Nucleation of superconductivity at a surface in a stepped magnetic field

The linearized Ginzburg–Landau operator H = −∂²/∂x² + (−i∂/∂y − A(x))² + V(x) acts in the continuum half-plane, with ∂ψ/∂x = 0 at x = 0. The field B = A′ is 0 for 0 < x < 2, 0 for 2 < x < 4 and 1 for x > 4, and A(0) = 0. V is 0.5 for 2 < x < 4, and otherwise 0. Enclose E, the bottom of the spectrum.

Bounds are rounded outwards (lower ones down, upper ones up), and the least values of G and the parabolas' minima are rounded down. Gaps come from the printed numbers.

Here A = 0, 0 and x − 4 in turn. For ψ = e^(iky)f(x), the potential for f is (A − k)² + V, with lowest level E(k).

From above, take f = 16 − x² on 0 < x < 4, and 0 elsewhere. It has ∫Af² = ∫A²f² = 0.
x | ∫f² | ∫f′²
0 to 2 | 6496/15 | 32/3
2 to 4 | 1696/15 | 224/3
The best k is ⟨A⟩ = 0, with energy 0.1563 + 0 − 0 + 0.1035 (the last from V), so E ≤ 0.260.

At k = 0, for any continuous F, expanding ∫(f′ + Ff)² ≥ 0 bounds E(k) by the least of G = F′ − F² + A² + V.
x | F | G | least
0 to 0.25 | 0.2x | 0.2 − 0.04x² | 0.197
0.25 to 0.5 | 0.2x | 0.2 − 0.04x² | 0.190
0.5 to 0.75 | 0.2x | 0.2 − 0.04x² | 0.177
0.75 to 1 | 0.2x | 0.2 − 0.04x² | 0.160
1 to 1.25 | −0.04 + 0.24x | 0.2384 + 0.0192x − 0.0576x² | 0.172
1.25 to 1.5 | −0.09 + 0.28x | 0.2719 + 0.0504x − 0.0784x² | 0.171
1.5 to 1.75 | −0.21 + 0.36x | 0.3159 + 0.1512x − 0.1296x² | 0.183
1.75 to 2 | −0.42 + 0.48x | 0.3036 + 0.4032x − 0.2304x² | 0.188
2 to 2.25 | 0.62 − 0.04x | 0.0756 + 0.0496x − 0.0016x² | 0.168
2.25 to 2.5 | 0.62 − 0.04x | 0.0756 + 0.0496x − 0.0016x² | 0.179
2.5 to 2.75 | 0.62 − 0.04x | 0.0756 + 0.0496x − 0.0016x² | 0.189
2.75 to 3 | 0.62 − 0.04x | 0.0756 + 0.0496x − 0.0016x² | 0.199
3 to 3.25 | 0.74 − 0.08x | −0.1276 + 0.1184x − 0.0064x² | 0.170
3.25 to 3.5 | 0.74 − 0.08x | −0.1276 + 0.1184x − 0.0064x² | 0.189
3.5 to 3.75 | 0.88 − 0.12x | −0.3944 + 0.2112x − 0.0144x² | 0.168
3.75 to 4 | 0.88 − 0.12x | −0.3944 + 0.2112x − 0.0144x² | 0.195
above 4 | −2.4 + 0.7x | 10.94 − 4.64x + 0.51x² | 0.386
The boundary term has the right sign, as F(0) = 0 ≥ 0, so E(0) ≥ 0.160, against an uncertified estimate of 0.198.

Outside −2.5 ≤ k ≤ 2.5, |A − k| ≥ 2.5 for 0 ≤ x ≤ 4. Any zero of A − k then has 2.5 magnetic lengths of uniform field on each side. Cut out with Neumann ends, that oscillator starts above 0.98|B|, and the potential is higher everywhere else, so E(k) ≥ 0.98. In between, E(k) − k² is a minimum of functions linear in k, so it's concave and lies above its chords. Fine step potentials bound E(k) at each node:
k | E(k) ≥ | parabola below E back to the last node (rounded) | its minimum
−2.5 | 6.458 | – | –
0 | 0.198 | k² − 0.0040k + 0.1980 | 0.198 at 0
0.2 | 0.235 | k² − 0.0150k + 0.1980 | 0.197 at 0.01
1 | 0.925 | k² − 0.3375k + 0.2625 | 0.235 at 0.2
2.5 | 0.999 | k² − 3.4507k + 3.3757 | 0.398 at 1.73
The weakest stretch, 0 to 0.2, gives E ≥ 0.197.

Finite elements at k = 0.006 give E ≤ 0.198410. Adding nodes where the bound is weakest, with each E(k) bounded to five places:
nodes | weakest k | lower | gap/max abs(B) | seconds
2 | 0.55 | −2.9 | 3.1 | 0.5
4 | 0.14 | 0.179 | 0.019 | 0.8
5 | 0.01 | 0.198387 | 2.3e-5 | 1
With 5 nodes, the parabolas stay above the unrounded upper bound outside [0, 0.2], so any minimizing k lies there.

At k = 0.006, ⟨x⟩ ≈ 1.21, ⟨(A − k)²⟩ ≈ 0.00451 and E″ ≈ 2.0, and the regions hold 0.8185, 0.1684 and 0.0131 of the state (uncertified). The band dips at least 0.801 below the bulk Landau level 1.